Exactly solvable pieces for the spin-1/2 Heisenberg model on the line graph of the kagome lattice, J = (1, 2/3, 2/3)

Spins 1/2 sit on the infinite line graph of the kagome lattice (a site on each of its bonds, with two sites joined if those bonds meet). Its 2D cell has six sites (A1 to A6), and A2(0,1) is A2 shifted by (0,1) cells. Each cell's 18 bonds form three symmetry classes:
class 1, J₁ = 1: A1–A3, A1–A5, A2–A4, A2–A6, A3–A5, A4–A6 (making triangles)
class 2, J₂ = 2/3: A1–A2, A1–A2(0,1), A3–A4, A3–A4(1,0), A5–A6(1,0), A5–A6(0,1) (making chains)
class 3, J₃ = 2/3: A1–A4, A1–A6(0,1), A2–A3, A2–A5(0,−1), A3–A6(1,0), A4–A5(−1,0) (making hexagons)
H = Σ J Sᵢ·Sⱼ counts each bond once, with ħ = 1. Bound the ground-state energy per site, e.

Decimal bounds are rounded outwards (lower ones down, upper ones up). Gaps and percentages come from the printed numbers.

Let cₖ be the mean of ⟨S·S⟩ over class k. The classes have 1, 1 and 1 bonds per site, so e = c₁ + (2/3)c₂ + (2/3)c₃. An operator inequality on a small piece, averaged over its symmetry copies, constrains c₁, c₂ and c₃ in any state. Minimizing e under such constraints gives a lower bound. A piece's sites are numbered as listed, and a sum of spins shares its letter with its quantum number.

Single bonds allow −3/4 ≤ c₁, c₂, c₃ ≤ 1/4, so e ≥ −7/4, with the optimum c = (−3/4, −3/4, −3/4).

Stars.
(a) On the four-arm star {A1, A2, A3, A5, A2(0,1)}, K = S₂+S₃+S₄+S₅ and T = S₁+K give S₁·K = (1/2)T(T+1) − (1/2)K(K+1) − 3/8, with minimum −3/2 at (K, T) = (2, 3/2) (next −1 at (1, 1/2), then 0 at (0, 1/2)). Its bonds 1–3, 1–4 (class 1) and 1–2, 1–5 (class 2) give 2c₁ + 2c₂ ≥ −3/2, which the last optimum's −3 violates.
(b) The four-arm star {A1, A3, A4, A5, A6(0,1)} has the levels of (a). Its bonds 1–2, 1–4 (class 1) and 1–3, 1–5 (class 3) give 2c₁ + 2c₃ ≥ −3/2, which the last optimum's −3 violates.
(c) On the six-arm star {A1, A2, A3, A4, A5, A2(0,1), A6(0,1)}, K = S₂+…+S₇ and T = S₁+K give S₁·K = (1/2)T(T+1) − (1/2)K(K+1) − 3/8, with minimum −2 at (K, T) = (3, 5/2) (next −3/2 at (2, 3/2), then −1 at (1, 1/2)). Its bonds 1–3, 1–5 (class 1), 1–2, 1–6 (class 2) and 1–4, 1–7 (class 3) give 2c₁ + 2c₂ + 2c₃ ≥ −2, which the last optimum's −9/2 violates.
By (a), (b) and (c), e = (1/6)(2c₁ + 2c₂) + (1/6)(2c₁ + 2c₃) + (1/6)(2c₁ + 2c₂ + 2c₃) ≥ −1/4 − 1/4 − 1/3 = −5/6, now at c = (−1/2, −1/4, −1/4).

Simplices.
(d) On the triangle {A1, A3, A5}, T = S₁+S₂+S₃ gives S₁·S₂ + S₁·S₃ + S₂·S₃ = (1/2)T(T+1) − 9/8, with minimum −3/4 at T = 1/2 (next 3/4 at 3/2). Its three bonds of class 1 give 3c₁ ≥ −3/4, which the last optimum's −3/2 violates.
(e) The triangle {A1, A2, A4} has the levels of (d). Its bonds 2–3 (class 1), 1–2 (class 2) and 1–3 (class 3) give c₁ + c₂ + c₃ ≥ −3/4, which the last optimum's −1 violates.
By (d) and (e), e = (1/9)(3c₁) + (2/3)(c₁ + c₂ + c₃) ≥ −1/12 − 1/2 = −7/12, now at c = (−1/4, 0, −1/2).

Complete multipartite pieces gain nothing, as c = (−1/4, 0, −1/2) still satisfies all 5 inequalities kept for these pieces, which aren't listed here.

Pieces with weighted inner bonds.
(f) On the bow tie {A1, A2, A4, A2(0,1), A6(0,1)}, K = S₂+S₃, L = S₄+S₅, M = K+L and T = S₁+M give 2S₁·M + S₄·S₅ + S₂·S₃ = T(T+1) − M(M+1) + (1/2)L(L+1) + (1/2)K(K+1) − 9/4, with minimum −5/2 at (K, L, M, T) = (0, 1, 1, 1/2) and (1, 1, 2, 3/2) (next −3/2 at (0, 0, 0, 1/2) and (1, 1, 1, 1/2)), up to swapping like groups of sites. Its bonds 2–3, 4–5 (class 1), 1–2, 1–4 (class 2) and 1–3, 1–5 (class 3), counted with their weights, give 2c₁ + 4c₂ + 4c₃ ≥ −5/2, which the last optimum's −5/2 just meets.
(g) On the three-triangle windmill {A1, A2, A4, A3, A5, A2(0,1), A6(0,1)}, K = S₂+S₃, L = S₄+S₅, M = S₆+S₇, N = K+L+M and T = S₁+N give 2S₁·N + S₆·S₇ + S₄·S₅ + S₂·S₃ = T(T+1) − N(N+1) + (1/2)M(M+1) + (1/2)L(L+1) + (1/2)K(K+1) − 3, with minimum −13/4 at (K, L, M, N, T) = (0, 0, 1, 1, 1/2), (0, 1, 1, 2, 3/2) and (1, 1, 1, 3, 5/2) (next −9/4), up to swapping like groups of sites. Its bonds 1–4, 1–5, 2–3, 4–5, 6–7 (class 1), 1–2, 1–6 (class 2) and 1–3, 1–7 (class 3), counted with their weights, give 7c₁ + 4c₂ + 4c₃ ≥ −13/4, which the last optimum's −15/4 violates.
By (f) and (g), e = (1/30)(2c₁ + 4c₂ + 4c₃) + (2/15)(7c₁ + 4c₂ + 4c₃) ≥ −1/12 − 13/30 = −31/60, now at c = (−3/20, −7/30, −19/60).

Trial states give upper bounds.
Point the spins in a plane, with A1 at 0°, A2 at 180°, A3 at 120°, A4 at 300°, A5 at 240°, A6 at 60° in every cell. Then c₁ = (1/4)cos 120°, c₂ = (1/4)cos 180° and c₃ = (1/4)cos 60°, so e ≤ −5/24 < −0.2083.
Put A2, A4 and A5 down and A1, A3 and A6 up in every cell. Then 4 of 6, 6 of 6 and 2 of 6 bonds are antiparallel, so c = (−1/12, −1/4, 1/12) and e ≤ −7/36 < −0.1944.
On each antiparallel bond, with i up and j down, now apply exp(−2iθ SˣᵢSʸⱼ), and write s = sin θ, u = cos θ. These gates commute, and a partner of spin S shortens a site's mean spin by u^(2S). Summing 2S over a site's partners gives m = 4. With g = uᵐ⁻¹, a gated bond's ⟨S·S⟩ is multiplied by gᵢgⱼ + s(gᵢ + gⱼ), and any other's by u^(2S) for each partner that its ends don't share:
  c₁ = (1/12)u² − (1/6)u⁶ − (1/3)su³
  c₂ = −(1/4)u⁶ − (1/2)su³
  c₃ = (1/6)u⁴ − (1/12)u⁶ − (1/6)su³
At s = 0.33, c ≈ (−0.13620, −0.31569, 0.02711) and e ≤ −0.3285.
Or isolate the bond {A1, A2} and the bonds {A3, A5} and {A4, A6}, repeated in every cell. Rotation-averaged ground states make all other bonds vanish. So e ≤ (−1/2 − 2 × 3/4)/6 = −1/3 < −0.3333.

Each row keeps the pieces above it, except in the last column. Gaps run from the exact fractions above to the −1/3 of the product of pieces, relative to its magnitude.
pieces added | inequalities kept for these pieces (the strongest for each left side) | e ≥ | gap | e ≥ from these and single bonds
single bonds | 6 | −1.7500 | 425% | −1.7500
stars | 16 | −0.8334 | 150% | −0.8334
simplices | 2 | −0.5834 | 75% | −0.5834
complete multipartite pieces | 5 | −0.5834 | 75% | −1.0834
pieces with weighted inner bonds | 74 | −0.5167 | 55% | −0.5167
The last column also rests on:
  2c₁ + 2c₂ + 2c₃ ≥ −5/2, from equal weights on the complete bipartite graph of 2 + 3 sites {A1, A3, A2, A4, A5}
  for complete multipartite pieces, e = (1/3)c₁ + (1/3)(2c₁ + 2c₂ + 2c₃) ≥ −1/4 − 5/6 = −13/12
Of the inequalities kept in all rows together, 89 aren't printed above, as no bound in the table needs them.

So −0.5167 ≤ e ≤ −0.3333. The product of pieces, with c = (−1/4, −1/8, 0), leaves slack 3/2 in (f) and 1 in (g). Multiplied by 1/30 and 2/15, that is 27% and 73% of the gap of 11/60. With e ≤ −1/3, single bonds and the lettered inequalities force −0.250 ≤ c₁ ≤ 0.125.